Sharing out the kinetic energy in H₆⁵⁺ as a centred square pyramid

Nucleus 1 (charge 1) is at (0,0,0); nuclei 2–5 (charge 1) are at height z = 0, 3 from the z axis, at azimuths 0°, 90°, 180° and 270°; nucleus 6 (charge 1) is at (0,0,1.8). They are held fixed. An electron in ℝ³, at distances r₁, …, r₆ from them, has H = −½Δ − 1/r₁ − … − 1/r₆ in atomic units. How well do fragments of fewer than 6 nuclei bound its ground energy E from below?

Bounds are rounded outwards (lower ones down, upper ones up). Gaps, and the percentages of them closed, come from the printed bounds.

The point group C₄v makes the sites within {2–5} equivalent. The distances are
site | to 1 | to 2 | to 3 | to 4 | to 5 | to 6
1 | 0 | 3 | 3 | 3 | 3 | 1.8
2 | 3 | 0 | 4.24 | 6 | 4.24 | 3.50
6 | 1.8 | 3.50 | 3.50 | 3.50 | 3.50 | 0

If H is an average of Hamiltonians with charges on fewer sites, E is at least the average of their ground energies, since H's ground state is a trial state for each of these fragments. If each fragment's weight is shared among its images under C₄v, it's enough to match the total charges 1 on {1}, 4 on {2–5} and 1 on {6}. Single atoms do best with charge 6 each and the weights 1/6, 2/3 and 1/6, which gives E ≥ −18. For more sites, a search with linear programs picks weights, and charges in steps of 0.5. Pairs are certified in spheroidal coordinates, larger fragments by Birman–Schwinger.

With nearest-neighbour pairs:
−½Δ − 1.5/r₁ − 5/r₂ (sites 3 apart) ≥ −13.001, weight 2/3
−½Δ − 5/r₂ ≥ −12.5, weight 2/15
−½Δ − 5/r₆ ≥ −12.5, weight 1/5
The charges add up: (2/3)(1.5) = 1 on {1}; (2/3)(5) + (2/15)(5) = 4 on {2–5}; (1/5)(5) = 1 on {6}. So E ≥ −(2/3)(13.001) − (2/15)(12.5) − (1/5)(12.5) ≥ −12.834.

With all pairs:
−½Δ − 3/r₁ − 3/r₂ (sites 3 apart) ≥ −5.511, weight 1/3
−½Δ − 3/r₂ − 3/r₄ (sites 6 apart) ≥ −5.001, weight 1/3
−½Δ − 3/r₂ − 3/r₆ (sites 3.50 apart) ≥ −5.362, weight 1/3
The charges add up: (1/3)(3) = 1 on {1}; (1/3)(3) + (1/3)(6) + (1/3)(3) = 4 on {2–5}; (1/3)(3) = 1 on {6}. So E ≥ −(1/3)(5.511) − (1/3)(5.001) − (1/3)(5.362) ≥ −5.292.

With triples:
−½Δ − 2/r₁ − 2/r₂ − 2/r₄ (sites 3, 3, 6 apart) ≥ −3.352, weight 1/2
−½Δ − 2/r₂ − 2/r₄ − 2/r₆ (sites 6, 3.50, 3.50 apart) ≥ −3.168, weight 1/2
The charges add up: (1/2)(2) = 1 on {1}; (1/2)(4) + (1/2)(4) = 4 on {2–5}; (1/2)(2) = 1 on {6}. So E ≥ −(1/2)(3.352) − (1/2)(3.168) ≥ −3.260.

With quadruples:
−½Δ − 1.5/r₁ − 1.5/r₂ − 1.5/r₃ − 1.5/r₄ (sites 3, 3, 3, 4.24, 6, 4.24 apart) ≥ −2.665, weight 1/3
−½Δ − 1.5/r₁ − 1.5/r₂ − 1.5/r₄ − 1.5/r₆ (sites 3, 3, 1.8, 6, 3.50, 3.50 apart) ≥ −3.115, weight 1/3
−½Δ − 1.5/r₂ − 1.5/r₃ − 1.5/r₄ − 1.5/r₆ (sites 4.24, 6, 3.50, 4.24, 3.50, 3.50 apart) ≥ −2.468, weight 1/3
The charges add up: (1/3)(1.5) + (1/3)(1.5) = 1 on {1}; (1/3)(4.5) + (1/3)(3) + (1/3)(4.5) = 4 on {2–5}; (1/3)(1.5) + (1/3)(1.5) = 1 on {6}. So E ≥ −(1/3)(2.665) − (1/3)(3.115) − (1/3)(2.468) ≥ −2.750.

All 6 nuclei together, with 15 Sturmian shells each, give −2.4417 ≤ E ≤ −2.4372 in 1.5 s. Gaps are measured from −2.4372.
fragments | site sets tried | lower | gap/(−E) | previous gap closed | added time
atoms | 3 | −18 | 639% | – | –
nearest-neighbour pairs | 2 | −12.834 | 427% | 33% | 0.2 s
all pairs | 5 | −5.292 | 117% | 73% | 0.1 s
triples | 6 | −3.260 | 34% | 71% | 4.4 s
quadruples | 5 | −2.750 | 13% | 62% | 13 s

By weight, the chosen pairs are 4.17 apart, against 3.78 over all 15 pairs. Searching again without one pair and its equivalents takes −5.292 to −5.446 for {1,2}, −5.446 for {2,6} and −5.361 for {2,4}. The pair bound lets each fragment choose its own state, with these uncertified moments:
state | ⟨−½Δ⟩ | ⟨1/r⟩ at 1 | ⟨1/r⟩ at 2–5 | ⟨1/r⟩ at 6
{1,2}, charges 3, 3 | 4.44 | 1.66 | 1.66 | –
{2,4}, charges 3, 3 | 4.50 | – | 1.58 | –
{2,6}, charges 3, 3 | 4.48 | – | 1.64 | 1.64
all 6 | 0.63 | 0.991 | 0.328 | 0.768
On average they pay 4.47 of kinetic energy for 9.76 of attraction, where the real state pays 0.63 for 3.1.

The nuclei repel by at least 4.308, so the −3.260 from triples, unlike the atoms' bound, puts this geometry above −0.5, the energy of hydrogen and 5 distant bare nuclei.